Josephson-coupled rotors on two squares that share a corner

Each site has an angle θᵢ of period 2π, with Lᵢ = −i∂/∂θᵢ and θᵢⱼ = θᵢ − θⱼ. Enclose the lowest eigenvalue E₀ of
  (a) H = L₁² + 2L₂² + 2L₃² + L₄² + L₅² + L₆² + L₇² − 60 cos θ₁₂ − 60 cos θ₁₃ − 8 cos θ₂₄ − 8 cos θ₃₄ − 8 cos θ₄₅ − 8 cos θ₄₆ − 8 cos θ₅₇ − 8 cos θ₆₇
  (b) H = L₁² + L₂² + L₃² + L₄² + L₅² + L₆² + 3L₇² − 16 cos θ₁₂ − 16 cos θ₁₃ − 6 cos θ₂₄ − 6 cos θ₃₄ − 60 cos θ₄₅ − 6 cos θ₄₆ − 60 cos θ₅₇ − 16 cos θ₆₇
  (c) H = L₁² + 3L₂² + L₃² + L₄² + L₅² + L₆² + L₇² − 20 cos θ₁₂ − 20 cos θ₁₃ − 20 cos θ₂₄ − 30 cos θ₃₄ − 30 cos θ₄₅ − 20 cos θ₄₆ − 40 cos θ₅₇ − 20 cos θ₆₇

Bounds are rounded outwards (lower ones down, upper ones up). Percentages come from the rounded numbers as printed.

(a) For positive ψ, the least value of Hψ/ψ is a lower bound (Barta). Take ln ψ = (5/2) cos θ₁₂ + (5/2) cos θ₁₃ + (1/2) cos θ₂₄ + (1/2) cos θ₃₄ + (1/2) cos θ₄₅ + cos θ₄₆ + cos θ₅₇ + cos θ₆₇. With aᵢⱼ for its coefficients and sᵢ = Σⱼ aᵢⱼ, Lᵢ²ψ/ψ = Σⱼ aᵢⱼ cos θᵢⱼ − (Σⱼ aᵢⱼ sin θᵢⱼ)², and by Cauchy–Schwarz the square is at most sᵢΣⱼ aᵢⱼ sin²θᵢⱼ. The sites have s = 5, 3, 3, 5/2, 3/2, 2, 2. For H = Σ CᵢLᵢ² − Σ Jᵢⱼ cos θᵢⱼ, a bond with cosine c then contributes at least −aᵢⱼ(Cᵢsᵢ + Cⱼsⱼ)(1 − c²) − [Jᵢⱼ − aᵢⱼ(Cᵢ + Cⱼ)]c:
  1–2, 1–3: −(55/2)(1 − c²) − (105/2)c ≥ −4625/88, at c = 21/22
  2–4, 3–4: −(17/4)(1 − c²) − (13/2)c ≥ −229/34, at c = 13/17
  4–5: −2(1 − c²) − 7c ≥ −7, at c = 1
  4–6: −(9/2)(1 − c²) − 6c ≥ −13/2, at c = 2/3
  5–7: −(7/2)(1 − c²) − 6c ≥ −85/14, at c = 6/7
  6–7: −4(1 − c²) − 6c ≥ −25/4, at c = 3/4
Adding the minima, E₀ ≥ −144.4057.

For an upper bound, take cos¹²(θ₁₂/2) cos¹²(θ₁₃/2) cos⁶(θ₂₄/2) cos⁶(θ₄₅/2) cos⁶(θ₄₆/2) cos⁶(θ₅₇/2). These bonds form a tree, so their angles are independent. A power n has ⟨cos θ⟩ = n/(n + 1), and adds n²/(8n − 4) to ⟨L²⟩ at each end. A bond outside the tree has the product of these means along its path, as the sines average to 0. So ⟨H⟩ = 3·(36/23) + 3·(36/23) + 3·(9/11) + 2·(9/11) + 2·(9/11) + 2·(9/11) − 60·(12/13) − 60·(12/13) − 8·(6/7) − 8·(12/13)·(12/13)·(6/7) − 8·(6/7) − 8·(6/7) − 8·(6/7) − 8·(6/7)·(6/7)·(6/7) ≤ −132.3235.

Hence −144.4057 ≤ E₀ ≤ −132.3235, a gap of 34% of the trial energy's height above the classical minimum (168 − 132.3235 = 35.6765).

(b) Take ln ψ = (3/2) cos θ₁₂ + (3/2) cos θ₁₃ + (1/2) cos θ₂₄ + (1/2) cos θ₃₄ + 3 cos θ₄₅ + (1/2) cos θ₄₆ + 2 cos θ₅₇ + (1/2) cos θ₆₇. The sites have s = 3, 2, 2, 9/2, 5, 1, 5/2. The bonds give
  1–2, 1–3: −(15/2)(1 − c²) − 13c ≥ −197/15, at c = 13/15
  2–4, 3–4: −(13/4)(1 − c²) − 5c ≥ −269/52, at c = 10/13
  4–5: −(57/2)(1 − c²) − 54c ≥ −2055/38, at c = 18/19
  4–6: −(11/4)(1 − c²) − 5c ≥ −221/44, at c = 10/11
  5–7: −25(1 − c²) − 52c ≥ −52, at c = 1
  6–7: −(17/4)(1 − c²) − 14c ≥ −14, at c = 1
Adding the minima, E₀ ≥ −161.7145.

For an upper bound, take cos⁸(θ₁₂/2) cos⁸(θ₁₃/2) cos⁶(θ₂₄/2) cos¹⁶(θ₄₅/2) cos¹⁰(θ₅₇/2) cos⁶(θ₆₇/2). So ⟨H⟩ = 2·(16/15) + 2·(16/15) + 2·(9/11) + 2·(64/31) + 4·(25/19) + 4·(9/11) − 16·(8/9) − 16·(8/9) − 6·(6/7) − 6·(8/9)·(8/9)·(6/7) − 60·(16/17) − 6·(16/17)·(10/11)·(6/7) − 60·(10/11) − 16·(6/7) ≤ −148.2134.

Hence −161.7145 ≤ E₀ ≤ −148.2134, a gap of 36% of the trial energy's height above the classical minimum (186 − 148.2134 = 37.7866).

(c) Take ln ψ = cos θ₁₂ + (3/2) cos θ₁₃ + cos θ₂₄ + (3/2) cos θ₃₄ + (3/2) cos θ₄₅ + cos θ₄₆ + (5/2) cos θ₅₇ + (3/2) cos θ₆₇. The sites have s = 5/2, 2, 3, 5, 4, 5/2, 4. The bonds give
  1–2: −(17/2)(1 − c²) − 16c ≥ −545/34, at c = 16/17
  1–3: −(33/4)(1 − c²) − 17c ≥ −17, at c = 1
  2–4: −11(1 − c²) − 16c ≥ −185/11, at c = 8/11
  3–4: −12(1 − c²) − 27c ≥ −27, at c = 1
  4–5: −(27/2)(1 − c²) − 27c ≥ −27, at c = 1
  4–6: −(15/2)(1 − c²) − 18c ≥ −18, at c = 1
  5–7: −20(1 − c²) − 35c ≥ −565/16, at c = 7/8
  6–7: −(39/4)(1 − c²) − 17c ≥ −2677/156, at c = 34/39
Adding the minima, E₀ ≥ −174.3204.

For an upper bound, take cos⁸(θ₁₂/2) cos¹²(θ₁₃/2) cos¹²(θ₃₄/2) cos¹²(θ₄₅/2) cos¹²(θ₄₆/2) cos¹⁴(θ₅₇/2). So ⟨H⟩ = 4·(16/15) + 2·(36/23) + 2·(36/23) + 2·(36/23) + 2·(36/23) + 2·(49/27) − 20·(8/9) − 20·(12/13) − 20·(8/9)·(12/13)·(12/13) − 30·(12/13) − 30·(12/13) − 20·(12/13) − 40·(14/15) − 20·(12/13)·(12/13)·(14/15) ≤ −158.0540.

Hence −174.3204 ≤ E₀ ≤ −158.0540, a gap of 39% of the trial energy's height above the classical minimum (200 − 158.054 = 41.946).